Weighted cluster bounds for the Hubbard model on a chain with four-rings and four sites per cell at n = 3/4

Spin-½ electrons move on an infinite one-dimensional lattice with sites A, B, C and D in each cell. Each cell's bonds, with the far end's cell offset in brackets, are of three types:
  α: A–B, A–C
  β: B–D, C–D
  γ: C–D(1), D–B(1)
Coordination numbers are 2 for A, 3 for B and C, and 4 for D.

  H = −Σ_bonds t T_ij + Σ_sites U d_i,

with T_ij = Σ_σ (c†_iσ c_jσ + h.c.), n_i = n_i↑ + n_i↓ and d_i = n_i↑ n_i↓. Here t = 1 and U = 4. There are n = 3/4 electrons per site, or 3 per cell, and e is the ground-state energy per site. How well do clusters of 2 to 8 sites, and stars, bound e from below?

Bounds are rounded outwards (lower ones down, upper ones up), and levels are rounded down unless marked “about”. Unless stated otherwise, gaps and percentages come from the printed numbers.

Single bonds. Sharing each site's terms equally among its bonds writes H − μ Σ n_i, with μ = −1.5, as a sum of two-site operators h.
  α, 2 per cell (1 = A, 2 = B): h = −T_12 + 2 d_1 + (4/3) d_2 + 0.75 n_1 + 0.5 n_2. With N = 0 to 4 electrons the lowest levels are 0, 0.625 − 0.125√65 ≥ −0.3828, −0.1185, 85/24 − (1/24)√697 ≥ 2.4416 and 35/6.
  β, 2 per cell (1 = B, 2 = D): h = −T_12 + (4/3) d_1 + d_2 + 0.5 n_1 + 0.375 n_2. The levels are 0, 0.4375 − 0.0625√257 ≥ −0.5645, −0.6365, 119/48 − (5/48)√97 ≥ 1.4532 and 49/12.
  γ, 2 per cell (1 = C, 2 = D): the same h as β.
A cell has ⟨Σ n_i⟩ = 3, so e ≥ [2 × (−0.3828) + 2 × (−0.6365) + 2 × (−0.6365) − 1.5 × 3]/4 = −1.9529.

Stars. Give each site its own terms, with μ = 0.5, and half of each of its bonds. Its neighbours then enter through a single orbital 2, with hopping ½√(Σt²).
  A: Σt² = 2 × 1², so h = −√0.5 T_12 + 4 d_1 − 0.5 n_1, with lowest levels 0, −1, −1.4268, 1.25 − 0.25√57 ≥ −0.6375 and 3 for N = 0 to 4.
  B and C: Σt² = 3 × 1², so h = −√0.75 T_12 + 4 d_1 − 0.5 n_1, with lowest levels 0, −0.25 − 0.25√13 ≥ −1.1514, −1.7010, 1.25 − 0.25√61 ≥ −0.7026 and 3 for N = 0 to 4.
  D: Σt² = 4 × 1², so h = −T_12 + 4 d_1 − 0.5 n_1, with lowest levels 0, −0.25 − 0.25√17 ≥ −1.2808, −1.9374, 1.25 − 0.25√65 ≥ −0.7656 and 3 for N = 0 to 4.
So e ≥ [−1.4268 + 2 × (−1.7010) − 1.9374 + 0.5 × 3]/4 ≥ −1.3166.

Upper bounds come from trial states. Uncorrelated sites, filled at random so as to minimize just the on-site terms, have energy 0. A Hartree–Fock state in a doubled cell (local spins up to 0.34, hardly any net spin) gives e ≤ −0.8307. Matrix-product states of bond dimension 16, 40 and 100 give e ≤ −0.8957, −0.9380 and −0.9517. A gap is the distance from a lower bound to −0.9517, relative to the energy 0.9517 gained over the uncorrelated sites.

Anderson's clusters. Averaging a ground state over the lattice's symmetries keeps its energy and gives equivalent terms equal means. The equivalent sites are B ~ C. So if a cluster operator h has the same total coefficient, for each type of term, as one cell of H − μ Σ n_i, then 4e − 3μ = ⟨h⟩, which is at least the lowest level λ of h over all sectors of particle number and Sᶻ. Each bound has its own best μ, and a cluster's means refer to a mixture of the lowest states of h with the right density. Several clusters (I, II, …) may share h, and then their λ add. In equal sharing, each of them counts once for every symmetric copy that it has per cell. The table gives the lower bound on e when each total is shared equally, and when the shares are optimized. Sites are named by position, so B1 is site B of cell 1.
row | sites | shape | bonds | largest sector | equal weights | optimized | gap | seconds
(a) | A0 B0 D0; C0 D0 B1 | path; path | 1α 1β; 1β 1γ | 9 | −1.7584 | −1.6542 | 74% | 0.2
(b) | A0 B0 D0; A0 C0 D1 | path; path | 1α 1β; 1α 1γ | 9 | −1.7240 | −1.7240 | 81% | 0.1
(c) | A0 C0 D0 B1 | path | 1α 1β 1γ | 36 | −1.5348 | −1.5208 | 60% | <0.1
(d) | A0 C0 D0 D1 | star | 1α 1β 1γ | 36 | −1.3142 | −1.3142 | 38% | <0.1
(e) | A0 B0 C0 D0 B1 | 4-ring, one dangling site | 2α 2β 1γ | 100 | −1.3077 | −1.2461 | 31% | 0.2
(f) | A0 B0 C0 D0 D1 | 4-ring, one dangling site | 2α 2β 1γ | 100 | −1.3398 | −1.2080 | 27% | 0.3
(g) | A0 B0 C0 D0 B1 D1 | two 4-rings | 2α 3β 2γ | 400 | −1.1303 | −1.0996 | 16% | 0.7
(h) | D0 A1 B1 C1 D1 D2 | 4-ring, two dangling sites | 2α 2β 2γ | 400 | −1.1930 | −1.1897 | 25% | 0.4
(i) | A0 B0 C0 D0 A1 B1 D1 | two 4-rings, one dangling site | 3α 3β 2γ | 1225 | −1.1426 | −1.0952 | 15% | 2
(j) | C0 D0 A1 B1 C1 D1 B2 | two 4-rings, one dangling site | 2α 3β 3γ | 1225 | −1.1425 | −1.0808 | 14% | 2
(k) | A0 B0 C0 D0 A1 B1 C1 D1 | three 4-rings | 4α 4β 2γ | 4900 | −1.1480 | −1.0700 | 12% | 10
(l) | C0 D0 A1 B1 C1 D1 B2 D2 | three 4-rings | 2α 4β 4γ | 4900 | −1.1447 | −1.0716 | 13% | 12
With equal weights (f), (i), (j), (k) and (l) each lose to some smaller cluster. Optimized, (g) with 6 sites beats every equal-weight row.

Number the sites as listed, from 1. Row (a) has bonds α 12, β 23 in I and β 12, γ 23 in II. Its optimized weights, at μ = 0.32, round to
  h on I = −2 T_12 − 0.94 T_23 + 4 d_1 + 4.29 d_2 + 0.64 d_3 − 0.32 n_1 + 0.04 n_2 − 0.45 n_3.
  h on II = −1.06 T_12 − 2 T_23 + 1.04 d_1 + 2.67 d_3 + 3.36 d_2 − 0.54 n_1 − 0.14 n_3 + 0.13 n_2.
With 0, 1, 2, … electrons the lowest levels are about 0.00, −2.37, −3.711, −3.712, −3.19, 1.35, 7.47 on I; 0.00, −2.33, −3.866, −3.865, −3.18, 0.75, 5.97 on II. The proved minima give e ≥ [−3.7125 − 3.8660 + 0.32 × 3]/4 ≥ −1.6547. A separate certificate, not shown, has less rounded coefficients, and its own minima over all particle numbers give −1.6542.

Row (f) has bonds α 12 13, β 24 34, γ 35. Its optimized weights, at μ = 0.36, round to
  h = −0.6 T_12 − 1.4 T_13 − 0.56 T_24 − 1.44 T_34 − 2 T_35 + 4 d_1 + 0.91 d_2 + 7.09 d_3 + 1.51 d_4 + 2.49 d_5 − 0.36 n_1 − 0.02 n_2 − 0.7 n_3 − 0.45 n_4 + 0.09 n_5.
The levels are about 0.00, −3.34, −5.53, −5.912, −5.913, −5.78, −4.71, −3.02, −0.09, 5.20, 13.12. The proved minimum gives e ≥ [−5.9134 + 0.36 × 3]/4 ≥ −1.2084. A separate certificate with less rounded coefficients gives −1.2080.

Row (g) has bonds α 12 13, β 24 34 56, γ 36 45. Its optimized weights, at μ = 0.38, round to
  h = −0.68 T_12 − 1.32 T_13 − 0.51 T_24 − 0.99 T_34 − 0.5 T_56 − 1.25 T_36 − 0.75 T_45 + 4 d_1 + 1.06 d_2 + 5.33 d_3 + 1.61 d_5 + 2.14 d_4 + 1.86 d_6 − 0.38 n_1 − 0.04 n_2 − 0.61 n_3 − 0.11 n_5 − 0.27 n_4 − 0.11 n_6.
The levels are about 0.00, −2.69, −4.66, −5.26, −5.537, −5.540, −5.35, −3.99, −2.34, −0.35, 2.28, 6.87, 12.96. The proved minimum gives e ≥ [−5.5396 + 0.38 × 3]/4 = −1.0999. A separate certificate with less rounded coefficients gives −1.0996.

Row (j) has bonds α 34 35, β 12 46 56, γ 16 24 67. In its certificate, at μ = 0.37, h is the sum over rows of the coefficient times the average of the operators.
operators | equal share | mean at equal shares (uncertified) | optimized coefficient, rounded
T_ij on α bonds, total −2:
  T_34 | 1/2 | 0.99 | −1.25
  T_35 | 1/2 | 1.25 | −0.75
T_ij on β bonds, total −2:
  T_12 | 1/3 | 1.18 | −0.37
  T_46 | 1/3 | 0.59 | −1
  T_56 | 1/3 | 0.58 | −0.63
T_ij on γ bonds, total −2:
  T_16 | 1/3 | 0.81 | −0.67
  T_24 | 1/3 | 0.80 | −0.95
  T_67 | 1/3 | 1.06 | −0.38
d_i on B and C, total 8:
  d_1 | 1/4 | 0.07 | 1.25
  d_4 | 1/4 | 0.06 | 4.97
  d_5 | 1/4 | 0.07 | 1.37
  d_7 | 1/4 | 0.03 | 0.41
d_i on D, total 4:
  d_2 | 1/2 | 0.07 | 1.08
  d_6 | 1/2 | 0.08 | 2.92
n_i on B and C, total −0.74:
  n_1 | 1/4 | 0.78 | −0.06
  n_4 | 1/4 | 0.67 | −0.58
  n_5 | 1/4 | 0.77 | −0.11
  n_7 | 1/4 | 0.73 | 0.01
n_i on D, total −0.37:
  n_2 | 1/2 | 0.79 | −0.01
  n_6 | 1/2 | 0.72 | −0.36
The terms that leave no choice add 4 d_3 − 0.37 n_3.
The levels are about 0.00, −2.53, −4.43, −4.96, −5.29, −5.433, −5.433, −5.13, −4.62, −3.31, −1.73, 0.04, 2.76, 7.29, 13.04. The proved minimum gives e ≥ [−5.4335 + 0.37 × 3]/4 ≥ −1.0809. A separate certificate with less rounded coefficients gives −1.0808. Equal weights let ⟨T_12⟩ exceed ⟨T_56⟩ by 0.60, and the optimum brings both to about 0.60.

Reweighting (j) gains 0.0617, or 32% of its gap at equal weights. By the unrounded bounds of separate runs, reweighting only T_ij gives 49% of that gain, only d_i gives 9% and only n_i gives 5%. Reweighting all but T_ij gives 21%, all but d_i gives 50% and all but n_i gives 87%.

The gap 0.1291 of (j) splits among the terms of H by the difference of their uncertified means:
term | coefficient per site | mean in the bound | in the best trial state | part of the gap
T_ij on α bonds | −0.5 | 1.028 | 0.946 | 0.041
T_ij on β bonds | −0.5 | 0.602 | 0.619 | −0.009
T_ij on γ bonds | −0.5 | 1.033 | 0.818 | 0.108
d_i on A | 1 | 0.056 | 0.051 | −0.005
d_i on B and C | 2 | 0.062 | 0.060 | −0.004
d_i on D | 1 | 0.071 | 0.069 | −0.002

Result: −1.0700 ≤ e ≤ −0.9517, a gap of 12%. The lower bound comes from row (k), by a separate certificate that is not shown. The best mean-field energy found, −0.8307, is too high by 0.1210 to 0.2393.